An image state outside a dielectric in a pressing field

The image charge is 0.5, and its plane lies β = 1 behind the wall, so v = 0.125/(z + 1). In atomic units H = −½ d²/dz² + V on the continuum z > 0, with a hard wall at 0 and V = −v + 0.0005z. Enclose E, the second level.

Bounds are rounded outwards (lower ones down, upper ones up), and coefficients so as to lower each tangent and raise the parabola. Gaps and percentages come from the printed numbers.

Near 0, v ≈ 0.125 − 0.125z, and far out v ≈ 0.125/z − 0.125/z². Since V ≥ −0.125/z, the Coulomb level with one node, n = 2, gives E ≥ −0.125²/(2·2²) = −1/512. V is convex in 1/z, so it lies above its tangent at z = 16, 0.01556 − 0.2388/z. Hence E ≥ 0.01556 − 0.2388²/(2·2²) ≥ 0.00843. V is concave in z², so it lies below the parabola −0.000358 + 0.00001292z² that touches at z = 26. Its frequency is ω = √0.00002584, so E ≤ −0.000358 + 3.5ω ≤ 0.017434.

Some values, each from the unrounded v:
z | z·v | V | tangent | parabola
0.7 | 0.0515 | −0.0732 | −0.326 | −3.52e-4
2 | 0.0833 | −0.0407 | −0.104 | −3.06e-4
6 | 0.107 | −0.0149 | −0.0242 | 1.07e-4
10 | 0.114 | −0.00636 | −0.00832 | 9.34e-4
20 | 0.119 | 0.00405 | 0.00362 | 0.00481
40 | 0.122 | 0.0170 | 0.00959 | 0.0203
60 | 0.123 | 0.0280 | 0.0116 | 0.0462
100 | 0.124 | 0.0488 | 0.0132 | 0.129

Temple's E ≥ ⟨H⟩ − variance/(ρ − ⟨H⟩) needs a floor ρ under all but two levels. The tangent at z = 23, with n = 3, gives 0.02278 − 0.3794²/(2·3²) ≥ 0.01478. Counting nodes in a staircase below V gives ρ = 0.02186.

Lehmann's and Ritz's bounds from z (1 + αz)exp(−αz), with a geometric sequence of α chosen afresh in each row. The moments (uncertified) are Ritz's, and the variance is that of the mixture with the highest Temple bound. Gaps are relative to the last ⟨v⟩.
functions | first α | ratio | ⟨z⟩ | ⟨v⟩ | variance | lower | upper | gap/⟨v⟩ | seconds, given the α
2 | 0.12 | 1.5 | 26.3 | 0.00696 | 6.9e-6 | 0.01307 | 0.01394 | 0.12 | 0.02
3 | 0.089 | 1.3 | 25.1 | 0.00707 | 4.5e-6 | 0.01330 | 0.01367 | 0.050 | 0.02
4 | 0.08 | 1.2 | 23.7 | 0.00752 | 3.1e-6 | 0.01333 | 0.01353 | 0.027 | 0.02
6 | 0.2 | 1.2 | 23.5 | 0.00742 | 1.3e-7 | 0.0134585 | 0.0134679 | 0.0013 | 0.03
9 | 0.1 | 1.2 | 23.5 | 0.00741 | 9.5e-9 | 0.0134646 | 0.0134658 | 1.6e-4 | 0.1
13 | 0.1 | 1.2 | 23.5 | 0.00741 | 5.3e-10 | 0.013465695 | 0.013465741 | 6.2e-6 | 0.06
18 | 0.06 | 1.2 | 23.5 | 0.00741 | 3.0e-12 | 0.01346573608 | 0.01346573644 | 4.9e-8 | 0.08

So 0.01346573608 ≤ E ≤ 0.01346573644. Half of the variance comes from z < 40 with two functions, and from z < 3.2 with 18. Relative to ⟨v⟩, the earlier lower bounds fall short of the best upper one by 208% (Coulomb) and 68% (tangent).

Varying the pressing field:
the pressing field | tangent | parabola | lower | upper
0.000175 | 0.002526 | 0.007654 | 0.0048941 | 0.0048942
0.00035 | 0.00588 | 0.013269 | 0.0097825 | 0.0097826
0.0005 | 0.00843 | 0.017434 | 0.0134657 | 0.0134658
0.0007 | 0.01157 | 0.02246 | 0.0179376 | 0.0179378
0.0014 | 0.02098 | 0.03732 | 0.0313770 | 0.0313772